Bound states of a network with four attractive vertices and two leads

The wires are AD, BE of length 1; AB, BC of length 2; CF, DF of length 3. Half-infinite leads start at A and F. A continuous ψ has the energy ∫ψ′² + Σαψ(vertex)², with α = −1 at B, C, D and E; α = 0 at A; α = 2 at F. Count the levels λ = −κ² below the continuum, and bound them.

Bounds on λ and κ are rounded outwards (lower ones down, upper ones up), and for the supersolution κ coth κℓ is rounded down and κ/sinh κℓ up. Percentages and factors come from the printed bounds, and are rounded up.

For given vertex values, named after the vertices, the least energy is approached with ψ linear on the wires and nearly constant on the leads:

3A²/2 + B² − C²/6 + D²/3 + 8F²/3 − AB − 2AD − BC − 2BE − 2CF/3 − 2DF/3
= (3/2)(A − B/3 − 2D/3)² − (1/6)(C + 3B + 2F)² − (1/3)(D + B + F)² + (11/3)(F + 4B/11)² + (24/11)(B − 11E/24)² − (11/24)E².

With three negative squares, there are exactly three negative levels.

Cutting every wire at its midpoint lowers all levels, and forcing ψ = 0 at a vertex's neighbours raises the lowest. Either way, each attractive vertex is left at the centre of a star, whose κ solves one equation.

vertex | cut star | pinned star
B | κ[tanh(κ/2) + 2 tanh(κ)] = 1, κ ≤ 0.67 | unbound: Σ1/ℓ = 2 ≥ 1
C | κ[tanh(κ) + tanh(3κ/2)] = 1, κ ≤ 0.714 | κ[coth(2κ) + coth(3κ)] = 1, κ ≥ 0.323
D | κ[tanh(κ/2) + tanh(3κ/2)] = 1, κ ≤ 0.816 | unbound: Σ1/ℓ = 4/3 ≥ 1
E | κ[tanh(κ/2)] = 1, κ ≤ 1.544 | unbound: Σ1/ℓ = 1 ≥ 1

So −2.39 ≤ λ₁ ≤ −0.104.

For given vertex values, the least energy plus κ²∫ψ² is a quadratic form. Its matrix Q has the diagonal α + κ×(leads) + Σκ coth κℓ and the off-diagonals −κ/sinh κℓ. At κ = 1.01, (κ coth κℓ, κ/sinh κℓ) is (1.318, 0.849) for ℓ = 1; (1.046, 0.273) for ℓ = 2; (1.014, 0.098) for ℓ = 3. Rounded down and applied to (3, 19, 5, 2, 51, 1), Q gives

A: 3.374×3 − 0.273×19 − 0.849×2 = 3.237
B: 2.410×19 − 0.273×(3 + 5) − 0.849×51 = 0.307
C: 1.060×5 − 0.273×19 − 0.098×1 = 0.015
D: 1.332×2 − 0.849×3 − 0.098×1 = 0.019
E: 0.318×51 − 0.849×19 = 0.087
F: 5.038×1 − 0.098×(5 + 2) = 4.352

Such a positive vector with no negative row (a supersolution) makes Q positive semidefinite, so λ₁ ≥ −1.0201. In general Q has one negative pivot for each level below −κ². Take the pivots from A to F.

At κ = 1.004 they are 3.36, 2.37, 1.02, 1.11, 0.0012, 4.88, and at 1.003 the negative one is F's −7.5, so −1.0081 ≤ λ₁ ≤ −1.0060.
At κ = 0.371 they are 2.01, 1.12, −0.137, 0.046, 0.245, 0.083, and at 0.37 the negative ones are C's −0.14 and F's −0.036, so −0.13765 ≤ λ₂ ≤ −0.13690.
At κ = 0.332 they are 1.94, 1.07, −0.194, −0.021, 0.079, 0.394, and at 0.331 the negative ones are C's −0.20, D's −0.023 and F's −0.13, so −0.11023 ≤ λ₃ ≤ −0.10956.

Against those upper bounds, κ² of the deepest cut stars overstates the binding energies by at most a factor of 2.4, a factor of 4.9 and a factor of 4.7, and the supersolution, with κ set just above the numerical ground state's, overstates the first by at most 1.5%.

With R the inverse of the zero-energy form's matrix, changing one α by −1/Rᵥᵥ makes that form singular, and a level passes through zero.

vertex | α | Rᵥᵥ | the count becomes
A | 0 | −6/11 | 2 for α ≥ 11/6 ≈ 1.83
B | −1 | 0 | 3 for every α
C | −1 | −54/11 | 2 for α ≥ −43/54 ≈ −0.796
D | −1 | −30/11 | 2 for α ≥ −19/30 ≈ −0.633
E | −1 | −24/11 | 2 for α ≥ −13/24 ≈ −0.542
F | 2 | 3/11 | 4 for α < −5/3